The saturation field of the spin-(1, ½) XXZ two-leg ladder with single-ion anisotropy

Each cell n ∈ ℤ has spins aₙ and bₙ of lengths 1 and ½ (ħ = 1), and

H = H₀ − h Sᶻ_total, with H₀ = Σₙ [−(aˣₙaˣₙ₊₁ + aʸₙaʸₙ₊₁) − (bˣₙbˣₙ₊₁ + bʸₙbʸₙ₊₁) − 3 (aᶻₙaᶻₙ₊₁ + bᶻₙbᶻₙ₊₁) + 1.5 (aˣₙbˣₙ + aʸₙbʸₙ) + 4.5 aᶻₙbᶻₙ − 0.5 (aᶻₙ)²].

Bracket h_sat, the least h at which the polarized state is a ground state.

Bounds and percentage ranges are rounded outwards (lower ends down, upper ends up), but values after ≈ are rounded to the nearest. Excesses come from the printed numbers.

The polarized state has ⟨H₀⟩ = −3 × 1 − 3 × 1/4 + 4.5 × 1/2 − 0.5 × 1 = −2 per cell. A magnon (one spin lowered by a step) of momentum k costs an eigenvalue of h + T, where the Hermitian matrix T has

T_aa = 4.25 − 2 cos k, T_bb = −1.5 − cos k, T_ab = 0.75√2.

With u = cos k, det(h + T) = h² − 3uh + 2.75h + 2u² − 1.25u − 7.5. This is h² − 0.25h − 6.75 at k = 0 and h² + 5.75h − 4.25 at k = π. Over all k, the largest root in h occurs at k = 0. Below it a magnon lowers the energy, so h_sat ≥ h₁ = (1 + √433)/8 ≈ 2.72608.

For each spin let ν = s − Sᶻ and β = S⁺/√(2s). Then, summing the quadratic form over sites, H = const + β†(h + T)β + V, with

V = Σₙ [−3 [ν(aₙ)ν(aₙ₊₁) + ν(bₙ)ν(bₙ₊₁)] + 4.5 ν(aₙ)ν(bₙ) + (h + 3.25) ν(aₙ)(ν(aₙ) − 1)/2].

Magnons attract through ν(aₙ)ν(aₙ₊₁) and ν(bₙ)ν(bₙ₊₁), so h₁ might not suffice.

N magnons that change H₀ by E prove h_sat ≥ −E/N. A site named twice is lowered twice. On Bloch sums of the magnon pairs a₁b₂, b₁a₂, b₁b₂ and b₁b₃ with momentum 0, H₀ changes by [[2.75, 0, 0.75√2, 0], [0, 2.75, 0.75√2, 0], [0.75√2, 0.75√2, −6, −1], [0, 0, −1, −3]], with lowest level at most −6.5261, so h_sat ≥ 3.2630, above h₁. Each row below limits the span from the first magnon to the last, in sites ordered a₁, b₁, a₂, …, which cramps the larger N.

N | greatest span | states | momentum | mean span | h_sat ≥ | above h₁?
2 | 48 | 97 | 0 | 2.3 | 3.31360 | yes
3 | 24 | 600 | 0 | 4.2 | 3.69220 | yes
4 | 12 | 644 | 0 | 6.2 | 3.91165 | yes
5 | 8 | 404 | 0 | 8.0 | 3.98458 | yes
6 | 6 | 144 | 0 | 5.1 | 0.71748 | no

The five magnons favour b₁b₂b₃b₄b₅ (96%), b₁b₂b₃b₄a₅ (1.5%) and b₁b₂b₃a₄b₅ (0.82%), with the rest spread over other configurations. A matrix-product state of bond dimension 16 has ⟨H₀⟩ ≤ −6.597811 and ⟨Sᶻ⟩ ≥ 0.499999 per cell, which gives h_sat ≥ (−2 + 6.597811)/(1.5 − 0.499999) ≥ 4.59780.

From above, H is the sum of the translates of

K = −(aˣ₁aˣ₂ + aʸ₁aʸ₂) − (bˣ₁bˣ₂ + bʸ₁bʸ₂) − 3 (aᶻ₁aᶻ₂ + bᶻ₁bᶻ₂) + (3/4) (aˣ₁bˣ₁ + aʸ₁bʸ₁ + aˣ₂bˣ₂ + aʸ₂bʸ₂) + (9/4) (aᶻ₁bᶻ₁ + aᶻ₂bᶻ₂) − (1/4) [(aᶻ₁)² + (aᶻ₂)²] − h[(1/2) (aᶻ₁ + aᶻ₂ + bᶻ₁ + bᶻ₂)],

whose polarized state lies below all its states with 1, 2, 3 and 4 magnons beyond h ≈ 2.726, 4.60052, 1.003 and 2.300 respectively (no larger number needs more than the highest of these), so h_sat ≤ 4.6006. Longer runs of sites, and added terms that cancel between translates, give these upper bounds:

best cluster tried of each length | equal shares | best terms added | excess over 4.59780 | time
a₁…b₂ | 4.6006 | 4.6006 | 0.061% | 0.06 s
b₁…b₃ | 5.809 | 4.59805 | 0.0054% | 0.1 s
a₁…b₃ | 4.6046 | 4.59805 | 0.0054% | 0.2 s
b₁…b₄ | 5.493 | 4.59784 | 0.00087% | 0.6 s

So 4.59780 ≤ h_sat ≤ 4.59784, which exceeds h₁ by 68.6 to 68.7%. The lower bound comes from the matrix-product state, and the upper from the row b₁…b₄, by separate certificates that are not printed.

With coupling g on (aᶻₙ)², and 2, 3 and 4 magnons kept within spans of only 32, 16 and 10 sites, which can understate or hide their binding:

g | h₁ | reached at | from 2 to 4 magnons | best upper bound on b₁…b₄
−0.25 | (1 + 3√11)/4 ≈ 2.7375 | k = 0 | 3.9145 (N = 4) | 4.6001
−0.75 | √118/4 ≈ 2.7157 | k = 0 | 3.9081 (N = 4) | 4.5958
−1 | (−1 + 3√57)/8 ≈ 2.7062 | k = 0 | 3.9051 (N = 4) | 4.5937
−1.5 | (−3 + √601)/8 ≈ 2.6894 | k = 0 | 3.8997 (N = 4) | 4.5899
−2 | (−5 + √697)/8 ≈ 2.6751 | k = 0 | 3.8948 (N = 4) | 4.5864